Two electrons in an oblate quantum dot

Two electrons in a trap with frequencies 1, 1 and 1.5 have the relative Hamiltonian H = p² + ¼[x² + y² + 2.25z²] + λ/r on ℝ³, in oscillator units, with λ = 9. E₁ ≤ E₂ ≤ … are its triplet levels that are even in z, with angular momentum 1 about that axis.

Bounds, including ρ, are rounded outwards (lower ones down, upper ones up). Gaps come from the printed numbers.

At λ = 0, the levels 1.5(i + ½) + (j + 1), with i even and j = 1, 3, …, begin with 2.75 at (0, 1), 4.75 at (0, 3), 5.75 at (2, 1), 6.75 at (0, 5), 7.75 at (2, 3), 8.75 at (0, 7), 8.75 at (4, 1) and 9.75 at (2, 5). The tangent 9/r ≥ 13.5/2.91 − 4.5r²/2.91³ takes 0.73046 off each squared trap frequency, leaving modes 1.2327 and 0.5192. So E₁ ≥ 6.293 from 4.6392 + 0.5 × 1.2327 + 2 × 0.5192 and E₂ ≥ 7.332 from 4.6392 + 0.5 × 1.2327 + 4 × 0.5192.

Trial functions are rᵏ Y(l, m = 1) exp(−0.3r²), with θ the angle from the z axis and |l| ≤ k ≤ D. H sends rᵏ to [l(l + 1) − k(k + 1)]rᵏ⁻² + λrᵏ⁻¹ + (1.2k + 1.8)rᵏ + (−0.11 + 0.3125 cos²θ)rᵏ⁺², and between l = 1, 3 and 5, cos²θ has diagonal 1/5, 7/15, 19/39 and couplings √(8/175) and √(40/693).

Levels rise with λ, and if Eₙ₊₁ ≥ ρ, a state with mean η < ρ and variance σ² proves Eₙ ≥ η − σ²/(ρ − η). So start from E₈ ≥ 9.75, and raise λ while the Ritz value of E₇ (D = 28) stays under that.
λ | Ritz values just below η | η − σ²/(ρ − η) | from here on
2.25 | 6.67, 7.68, 8.56, 9.56 | 9.6210 − (1.9×10⁻¹⁵)/(9.75 − 9.6210) | E₇ ≥ 9.62
2.25 | 5.77, 6.67, 7.68, 8.56 | 9.5563 − (5.3×10⁻¹⁶)/(9.62 − 9.5563) | E₆ ≥ 9.556
5 | 5.15, 6.90, 7.74, 8.73 | 9.4982 − (1.4×10⁻¹⁶)/(9.556 − 9.4982) | E₅ ≥ 9.498
7 | 5.96, 7.67, 8.47 | 9.4544 − (2.1×10⁻¹⁶)/(9.498 − 9.4544) | E₄ ≥ 9.454

At λ = 9, take ρ = 9.454. On the lowest three Ritz vectors, each negative eigenvalue μ of H − ρ against (H − ρ)² gives one of Lehmann's lower bounds ρ + 1/μ, from E₃ down. E₁'s gap is relative to its Coulomb shift 3.97.
D | functions | E₃ | E₂ | E₁ | σ² for E₁ | gap | time
4 | 6 | [7.35, 9.42] | [6.62, 8.72] | [−8.05, 6.75] | 0.11 | 373% | 8 ms
6 | 12 | [8.76, 9.19] | [8.26, 8.43] | [6.7176, 6.7203] | 0.0065 | 0.068% | 10 ms
8 | 20 | [9.133, 9.165] | [8.386, 8.398] | [6.719261, 6.719359] | 0.00026 | 0.0025% | 10 ms
12 | 42 | [9.163063, 9.163114] | [8.396198, 8.396221] | [6.719328312, 6.719328402] | 2.4×10⁻⁷ | 2.3×10⁻⁶% | 30 ms
For E₁ alone, ρ = 7.332 would have served too. E₁'s trial state has weights 0.9202, 0.0761, 0.0035, 0.0001 in l = 1, 3, 5, 7, and under 0.0001 in each other l.